Certified bond orders and charges of benzothiophene in the Hubbard model

The molecule is C₈H₆S, with the SMILES c1ccc2sccc2c1. Its nine heavy atoms, numbered in that order, have one π orbital each, and the 10 bonds are 1–2–…–9, 1–9 and 4–8. The Hamiltonian is H = −t Σ hᵢⱼ + Σ εᵢnᵢ + U Σ nᵢ↑nᵢ↓, where hᵢⱼ = Σσ (c†ᵢσ cⱼσ + h.c.) hops along a bond. Here t = 1 and U = 4, so energies are in units of t. The site energy εᵢ is −3 on sulfur 5, and 0 elsewhere.

Consider the lowest state of this finite lattice model with 10 π electrons and total spin S = Sᶻ = 0, or the equal mixture if there are several. We bound its expectation values of 12 local operators X, such as h₆₇, n₅, n₉↑n₉↓ and S₆·S₇. A bond's order is ⟨hᵢⱼ⟩/2.

Bounds are rounded outwards (lower ones down, upper ones up, after a tiny safety margin that can shift even round values). Ratios and percentages come from the printed numbers.

The Hückel levels are −3.648, −1.990, −1.367, −0.907, −0.625, 0.821, 1.104, 1.460 and 2.151, so 10 free electrons close a shell below a gap of 1.446. Atom by atom, the frontier orbitals are (0.02, 0.39, 0.22, −0.25, −0.13, 0.55, 0.47, −0.25, −0.38) at −0.625 and (0.08, 0.39, −0.40, −0.07, 0.15, −0.53, 0.28, 0.30, −0.46) at 0.821. A Lanczos vector of spin 0 over 15,876 determinants shows that the lowest singlet has ⟨H⟩ ≤ −7.5603, against −6.4194 for the best determinant found, a correlation energy of 1.1409. So that singlet's ⟨X⟩ lies between the least and greatest values over all moments that obey its ceiling on ⟨H⟩, make ⟨A†B⟩ a positive semidefinite matrix, and have ⟨A†Z⟩ = 0 for Z = Σnᵢ − 10 and the total Sᶻ and S⁺. They are also invariant under spin rotations. A and B run over 1, cᵢσ, nᵢ, nᵢ↑nᵢ↓, cᵢ↑cᵢ↓ and the spins Sᵢ and the families below, together with adjoints, spin-rotated images and i ↔ j.

level | added | moments | ⟨H⟩ ≥ | room under the ceiling | room/correlation energy | seconds for all X
1 | nᵢ↓cᵢ↑ on the 9 atoms | 378 | −8.2699 | 0.7096 | 62% | 4.8
2 | Sᶻᵢcⱼ↑ + S⁻ᵢcⱼ↓ on the 10 bonds | 825 | −7.8685 | 0.3082 | 27% | 22
3 | c†ᵢσ cⱼσ′ and cᵢσ cⱼσ′ on the 10 bonds; c†ⱼ↓cᵢ↑cᵢ↓ on the 10 bonds | 1948 | −7.8073 | 0.2470 | 22% | 150
4 | stationarity conditions, ⟨[H, A†B]⟩ = 0, true of any eigenstate, for A and B of the form cᵢ↑ or nᵢ↓cᵢ↑ | 2036 | −7.8020 | 0.2417 | 21% | 170

Each end of each interval on ⟨X⟩ has its own verified certificate.

X | free electrons | level 1 | level 2 | level 3 | level 4 | trial state
h₁₂ | 1.275 | [−0.10, 1.83] | [0.30, 1.62] | [0.389, 1.558] | [0.497, 1.377] | 0.991
h₁₉ | 1.398 | [−0.06, 1.85] | [0.38, 1.68] | [0.481, 1.624] | [0.609, 1.422] | 1.136
h₂₃ | 1.372 | [−0.08, 1.85] | [0.38, 1.66] | [0.473, 1.612] | [0.601, 1.414] | 1.130
h₅₆ | 0.665 | [−0.20, 1.54] | [0.15, 1.26] | [0.228, 1.199] | [0.474, 1.020] | 0.714
h₆₇ | 1.688 | [−0.01, 1.89] | [0.56, 1.75] | [0.647, 1.715] | [0.810, 1.451] | 1.312
h₆₇ − h₅₆ | 1.023 | [−1.11, 1.74] | [−0.36, 1.36] | [−0.257, 1.277] | [−0.013, 0.878] | 0.598
n₂ | 1.016 | [0.61, 1.49] | [0.76, 1.30] | [0.791, 1.268] | [0.920, 1.145] | 1.014
n₅ | 1.846 | [1.20, 2.00] | [1.40, 1.96] | [1.444, 1.944] | [1.568, 1.856] | 1.762
n₅↑n₅↓ | 0.852 | [0.23, 1.00] | [0.42, 0.96] | [0.462, 0.944] | [0.577, 0.860] | 0.768
n₉↑n₉↓ | 0.258 | [−0.01, 0.51] | [0.00, 0.34] | [0.013, 0.312] | [0.063, 0.234] | 0.120
S₅·S₆ | −0.041 | [−0.59, 0.59] | [−0.32, 0.07] | [−0.268, 0.044] | [−0.213, 0.023] | −0.063
S₆·S₇ | −0.267 | [−0.74, 0.74] | [−0.66, −0.06] | [−0.635, −0.122] | [−0.561, −0.153] | −0.456

Level 4 proves that the interaction lowers ⟨n₉↑n₉↓⟩. No level proves that bond 6–7 has a higher order than 5–6, that the interaction lowers ⟨S₆·S₇⟩ or that atom 2 has a negative π charge, as in the trial state. Subtracting level 4's intervals of h₆₇ and h₅₆ would give [−0.210, 0.977], 1.33 times as wide as bounding the difference itself. Stationarity narrows the intervals by 20% for S₆·S₇ up to 53% for n₂.

A worse trial state raises the ceiling. At level 3 the interval for h₅₆ then grows like this:

ceiling raised by | room | interval | width/√room
0 | 0.2470 | [0.228, 1.199] | 2.0
0.2 | 0.4470 | [0.030, 1.345] | 2.0
0.7 | 0.9470 | [−0.339, 1.591] | 2.0
4 | 4.2470 | [−1.549, 2.001] | 1.7

From the first row to the third, the width goes as the room to the power 0.51, near the ½ expected if the least energy at fixed ⟨X⟩ is quadratic in ⟨X⟩.